Deep tunnelling of CD₃ in 2-methoxyethanol

The CD₃ group of 2-methoxyethanol (SMILES COCCO), with the dihedrals C–C–O–C near 175°, O–C–C–O near 60° and C–C–O–H near 50°, turns about its C–O bond. In cm⁻¹, on 2π-periodic functions,

H = −3.03 d²/dφ² + V, V = 878(1 − cos 3φ)/2.

V was fitted to MP2/def2-TZVP energies along a relaxed scan, and F = 3.03 comes from the reduced moment of inertia; the rounded numbers define H.

The ground state, of energy E₀, has period 2π/3. The lowest level whose state gains a phase exp(2πi/3) over that angle lies higher by δ. Bound δ without subtracting two energies. All claims are about this model, not about experiment.

Bounds on E₀, δ and the integrals M and R are rounded outwards (lower ones down, upper ones up), but the tabulated q± and ψ± to the nearest. Ratios, percentages and bounds on δ come from the printed numbers.

Put θ = 3φ, let ψ be the ground state, and write M = ∫ψ² dθ and R = ∫ψ⁻² dθ over one period. Write the other state as fψ, with f(θ + 2π) = exp(2πi/3)f(θ). Then δ = min 27.27∫ψ²|f′|²/∫ψ²|f|². Over any period f changes by √3|f|, so by Cauchy–Schwarz 3|f|² ≤ R∫ψ²|f′|², and δ ≥ 81.81/(MR). Since it is one cosine, V rises all the way from θ = 0 to π, and ψ falls. Now try f = 1 + (exp(2πi/3) − 1)t, with t(θ) = R⁻¹∫₀^θ ψ⁻². It has |f|² = 1 − 3t(1 − t), and ψ²t ≤ θ/R up to π, so ∫ψ²|f|² ≥ M − 3π²/R and δ ≤ 81.81/(MR − 3π²).

A rough E₀ is enough. With c = cos θ, exp(2.7c) has local energy 240.2017 − 365.371c + 198.7983c² ≥ 72.3, which is Barta's lower bound. The state cos^10(θ/2) has ⟨c⟩ = 10/11 and energy 27.27·10²/76 + 878/22 ≈ 35.88 + 39.91. So 72.3 ≤ E₀ ≤ 75.8.

Start at the barrier top with ψ = 1, ψ′ = 0, and follow ψ″ = qψ, q = (V − E₀)/27.27, into the well. By Sturm's comparison a larger q makes ψ larger. On 4 steps of 45°, use q₊ = (max V − 72.3)/27.27 or q₋ = (min V − 75.8)/27.27, with values of ψ± at each step's end:

θ | V | q₋ | q₊ | ψ₋ | ψ₊
180° to 135° | 878.0 to 749.4 | 24.70 | 29.55 | 24.8 | 35.7
135° to 90° | 749.4 to 439.0 | 13.32 | 24.83 | 514 | 1870
90° to 45° | 439.0 to 128.6 | 1.935 | 13.45 | 2640 | 39300
45° to 0° | 128.6 to 0.0 | −2.780 | 2.064 | held | 206000

The first entries are cosh(4.970π/4) and cosh(5.436π/4). ψ₋ is held constant from the step on which it would turn down, since the true ψ keeps rising. Integrating exactly, M ≤ 2∫ψ₊² ≤ 2.34×10¹⁰ and R ≤ 2∫ψ₋⁻² ≤ 0.403, which already proves δ ≥ 8.67×10⁻⁹ cm⁻¹. The table refines the steps, and its starred rows use 75.623 ≤ E₀ ≤ 75.624, from 13 plane waves and a Schur complement.

steps | M | R | δ | upper/lower | time
4 | [1.48×10⁷, 2.34×10¹⁰] | [0.367, 0.403] | [8.67×10⁻⁹, 1.51×10⁻⁵] | 1700 | 1 ms
20 | [4.54×10⁸, 2.08×10⁹] | [0.3683, 0.3710] | [1.06×10⁻⁷, 4.90×10⁻⁷] | 4.6 | 3 ms
100 | [8.11×10⁸, 1.20×10⁹] | [0.3686, 0.3698] | [1.84×10⁻⁷, 2.74×10⁻⁷] | 1.49 | 8 ms
500 | [9.08×10⁸, 1.07×10⁹] | [0.36878, 0.36966] | [2.06×10⁻⁷, 2.45×10⁻⁷] | 1.19 | 30 ms
2500 | [9.29×10⁸, 1.05×10⁹] | [0.36880, 0.36963] | [2.10×10⁻⁷, 2.39×10⁻⁷] | 1.14 | 200 ms
2500* | [9.34×10⁸, 9.46×10⁸] | [0.369574, 0.369587] | [2.339×10⁻⁷, 2.371×10⁻⁷] | 1.014 | 200 ms
20000* | [9.391×10⁸, 9.406×10⁸] | [0.3695792, 0.3695811] | [2.3533×10⁻⁷, 2.3572×10⁻⁷] | 1.0017 | 1.3 s

At 2500 steps the rough E₀ accounts for 89% of ln(upper/lower). In the end E₀ is known to 0.001 cm⁻¹ and δ to 3.9×10⁻¹⁰, or 0.17% of itself; subtraction would need both levels to 12 digits (uncertified, it gives 2.3552×10⁻⁷). Half a tunnelling period of the CD₃ group in 2-methoxyethanol is about 7.1×10⁻⁵ s. Mathieu's deep-well formula 163.62·√(2/π)·s^(3/4)·exp(−4√s), with s = 878/27.27 ≈ 32.1966, gives 2.45×10⁻⁷, or 1.04 times the lower bound.

Gaps and ratios use the printed bounds unless stated. Intermediate decimals and uncertified values are each rounded from full precision. The final bounds are the row with 20000 steps, and the worked staircase is the first row.